A local average in the hard-core lattice gas on the ruby lattice

The infinite ruby lattice has sites A to F in each cell (x,y). The bonds are A–B, A–C, A–D(−1,0), A–E(0,−1), B–C, B–D, B–F(0,−1), C–E, C–F(−1,0), D–E, D–F, E–F and their translates, where a bare letter means cell 0. Each site holds n = 0 or 1 particles. The Boltzmann weight has a factor (1 − nᵢnⱼ) for each bond. Bound ⟨nᵢ⟩ on site C, averaged over the lattice's symmetries, in any periodic Gibbs state.

Bounds are rounded outwards (lower ones down, upper ones up), and the gaps between them come from the printed numbers.

Averaging over lattice symmetries keeps a state Gibbs. In a Gibbs state any finite set of free sites has Boltzmann probabilities given its boundary (the Dobrushin–Lanford–Ruelle equations), but the boundary's distribution is unknown. So any quantity's average lies between its least and greatest conditional mean, and terms that average to zero by symmetry may be added to it first. The tables give these conditional means, with one boundary state for each distinct row of means, and in each ⟨X⟩ is the wanted average. Boundary states that break an exclusion, or leave the free sites no allowed state, cannot occur and are left out.

Let site 0 = A be free, with the boundary 1 = B, 2 = C, 3 = D(−1,0), 4 = E(0,−1). Take X = n₀, Y = (n₁ + n₂ + n₃ + n₄)/4 and V = (n₁ + n₂)/2. By symmetry ⟨X⟩ = ⟨Y⟩ and ⟨X⟩ = ⟨V⟩.
boundary | odds 0:1 | X | Y | V | X − (2/3)(X − Y) | X − (1/2)(X − V)
0000 | 1:1 | 1/2 | 0 | 0 | 1/6 | 1/4
0001 | 1:0 | 0 | 1/4 | 0 | 1/6 | 0
0011 | 1:0 | 0 | 1/2 | 0 | 0.333 | 0
0100 | 1:0 | 0 | 1/4 | 1/2 | 1/6 | 1/4
0101 | 1:0 | 0 | 1/2 | 1/2 | 0.333 | 1/4
0111 | 1:0 | 0 | 3/4 | 1/2 | 0.500 | 1/4
X − (2/3)(X − Y) is least at 0000, 0001 and 0100, so ⟨X⟩ ≥ 1/6. X − (1/2)(X − V) is greatest at 0000, 0100 and two other rows, so ⟨X⟩ ≤ 1/4.

Let sites 0 = A and 1 = B be free, with the boundary 2 = C, 3 = D(−1,0), 4 = E(0,−1), 5 = D, 6 = F(0,−1). Take X = (n₀ + n₁)/2, Y = (n₂ + n₃ + n₄ + n₅ + n₆)/5, V = n₂ and W = (n₄ + n₆)/2. By symmetry ⟨X⟩ = ⟨Y⟩, ⟨X⟩ = ⟨V⟩ and ⟨X⟩ = ⟨W⟩.
boundary | odds 00:01:10 | X | Y | V | W | X − (5/8)(X − Y) − (1/23)(X − V) + (1/6)(X − W) | X − (3/17)(X − V) − (2/17)(X − W)
00000 | 1:1:1 | 1/3 | 0 | 0 | 0 | 275/1656 | 4/17
00001 | 1:0:1 | 1/4 | 1/5 | 0 | 1/2 | 0.1662 | 4/17
00010 | 1:0:1 | 1/4 | 1/5 | 0 | 0 | 0.250 | 0.176
00011 | 1:0:1 | 1/4 | 2/5 | 0 | 1/2 | 0.291 | 4/17
00110 | 1:0:0 | 0 | 2/5 | 0 | 1/2 | 0.167 | 0.059
01010 | 1:0:0 | 0 | 2/5 | 0 | 0 | 0.250 | 0
01011 | 1:0:0 | 0 | 3/5 | 0 | 1/2 | 0.292 | 0.059
10000 | 1:0:0 | 0 | 1/5 | 1 | 0 | 0.168 | 0.176
10001 | 1:0:0 | 0 | 2/5 | 1 | 1/2 | 0.210 | 4/17
10010 | 1:0:0 | 0 | 2/5 | 1 | 0 | 0.293 | 0.176
10011 | 1:0:0 | 0 | 3/5 | 1 | 1/2 | 0.335 | 4/17
11010 | 1:0:0 | 0 | 3/5 | 1 | 0 | 0.418 | 0.176
11011 | 1:0:0 | 0 | 4/5 | 1 | 1/2 | 0.460 | 4/17
X − (5/8)(X − Y) − (1/23)(X − V) + (1/6)(X − W) is least at 00000, so ⟨X⟩ ≥ 275/1656. X − (3/17)(X − V) − (2/17)(X − W) is greatest at 00000, 00001 and four other rows, so ⟨X⟩ ≤ 4/17.

Let sites 0 = E(0,−1), 1 = A and 2 = B be free, with the boundary 3 = C(0,−1), 4 = D(0,−1), 5 = F(0,−1), 6 = C, 7 = D(−1,0), 8 = D. Take X = n₀, Y = (n₁ + n₂ + n₃ + n₄ + n₅ + n₆ + n₇ + n₈)/8, V = n₁ and W = n₈. By symmetry ⟨X⟩ = ⟨Y⟩, ⟨X⟩ = ⟨V⟩ and ⟨X⟩ = ⟨W⟩.
boundary | odds 000:001:010:100:101 | X | Y | V | W | X − (12/17)(X − Y) − (3/34)(X − V) + (1/17)(X − W) | X − (4/15)(X − Y) − (11/30)(X − V) + (1/30)(X − W)
000000 | 1:1:1:1:1 | 2/5 | 3/40 | 1/5 | 0 | 3/17 | 0.253
000001 | 1:0:1:1:0 | 1/3 | 1/6 | 1/3 | 1 | 3/17 | 4/15
000010 | 1:1:0:1:1 | 1/2 | 3/16 | 0 | 0 | 0.265 | 0.250
000011 | 1:0:0:1:0 | 1/2 | 1/4 | 0 | 1 | 0.250 | 0.233
000100 | 1:0:0:1:0 | 1/2 | 1/8 | 0 | 0 | 0.221 | 0.233
000110 | 1:0:0:1:0 | 1/2 | 1/4 | 0 | 0 | 0.309 | 4/15
000111 | 1:0:0:1:0 | 1/2 | 3/8 | 0 | 1 | 0.338 | 4/15
001000 | 1:0:1:0:0 | 0 | 3/16 | 1/2 | 0 | 3/17 | 0.233
001001 | 1:0:1:0:0 | 0 | 5/16 | 1/2 | 1 | 0.206 | 0.233
001010 | 1:0:0:0:0 | 0 | 1/4 | 0 | 0 | 3/17 | 0.067
001011 | 1:0:0:0:0 | 0 | 3/8 | 0 | 1 | 0.206 | 0.067
001110 | 1:0:0:0:0 | 0 | 3/8 | 0 | 0 | 0.265 | 0.100
001111 | 1:0:0:0:0 | 0 | 1/2 | 0 | 1 | 0.294 | 0.100
010000 | 1:1:1:0:0 | 0 | 5/24 | 1/3 | 0 | 3/17 | 0.178
010010 | 1:1:0:0:0 | 0 | 5/16 | 0 | 0 | 0.221 | 0.083
101000 | 1:0:1:0:0 | 0 | 5/16 | 1/2 | 0 | 0.265 | 4/15
101001 | 1:0:1:0:0 | 0 | 7/16 | 1/2 | 1 | 0.294 | 4/15
101110 | 1:0:0:0:0 | 0 | 1/2 | 0 | 0 | 0.353 | 0.133
101111 | 1:0:0:0:0 | 0 | 5/8 | 0 | 1 | 0.382 | 0.133
110000 | 1:1:1:0:0 | 0 | 1/3 | 1/3 | 0 | 0.265 | 0.211
110010 | 1:1:0:0:0 | 0 | 7/16 | 0 | 0 | 0.309 | 0.117
X − (12/17)(X − Y) − (3/34)(X − V) + (1/17)(X − W) is least at 000000, 000001 and three other rows, so ⟨X⟩ ≥ 3/17. X − (4/15)(X − Y) − (11/30)(X − V) + (1/30)(X − W) is greatest at 000001, 000110 and three other rows, so ⟨X⟩ ≤ 4/15.

Using every such identity gives a linear program for the boundary states' probabilities. Each row below adds one set of free sites, which replaces any that it contains. Gaps are relative to |⟨nᵢ⟩|, which is 0.210 at the last row's midpoint.
region added | unknowns | ⟨nᵢ⟩ ≥ | ⟨nᵢ⟩ ≤ | gap | time
each single site | 7 | 0.166 | 0.250 | 40% | 0.02 s
A, B | 14 | 0.166 | 0.231 | 31% | 0.02 s
D(−1,0), A | 32 | 0.166 | 0.223 | 27% | 0.04 s
A, B, C | 25 | 0.166 | 0.223 | 27% | 0.03 s
E(0,−1), A, B | 55 | 0.199 | 0.217 | 8.6% | 0.07 s
E(0,−1), F(0,−1), A, B | 31 | 0.199 | 0.217 | 8.6% | 0.03 s
D(−1,0), F(−1,0), A, B, C | 42 | 0.203 | 0.217 | 6.7% | 0.03 s
D(−1,0), E(−1,0), F(−1,0), A, B, C | 27 | 0.203 | 0.216 | 6.2% | 0.02 s
B(−1,0), C(−1,0), D(−1,0), E(−1,0), F(−1,0), A, C | 127 | 0.2079 | 0.2119 | 1.9% | 0.1 s
B(0,−1), C(0,−1), D(0,−1), E(0,−1), F(0,−1), A(1,−1), A, B | 411 | 0.2081 | 0.2119 | 1.8% | 1 s

In row 10, the range is [0.0769, 0.4001] from one region and its own symmetries alone, [0.2058, 0.2149] with identities between single sites and [0.2079, 0.2121] with those between pairs. The largest shifts, in total variation, that each neighbour alone can cause in a site's distribution sum to as much as 4×1/2 = 2.00, so Dobrushin's criterion does not apply. With an added weight w^(nᵢ) for each site, row 10 gives [0.1946, 0.1973] at w = 4/5, [0.2001, 0.2032] at w = 7/8, [0.2160, 0.2203] at w = 8/7 and [0.2212, 0.2259] at w = 5/4.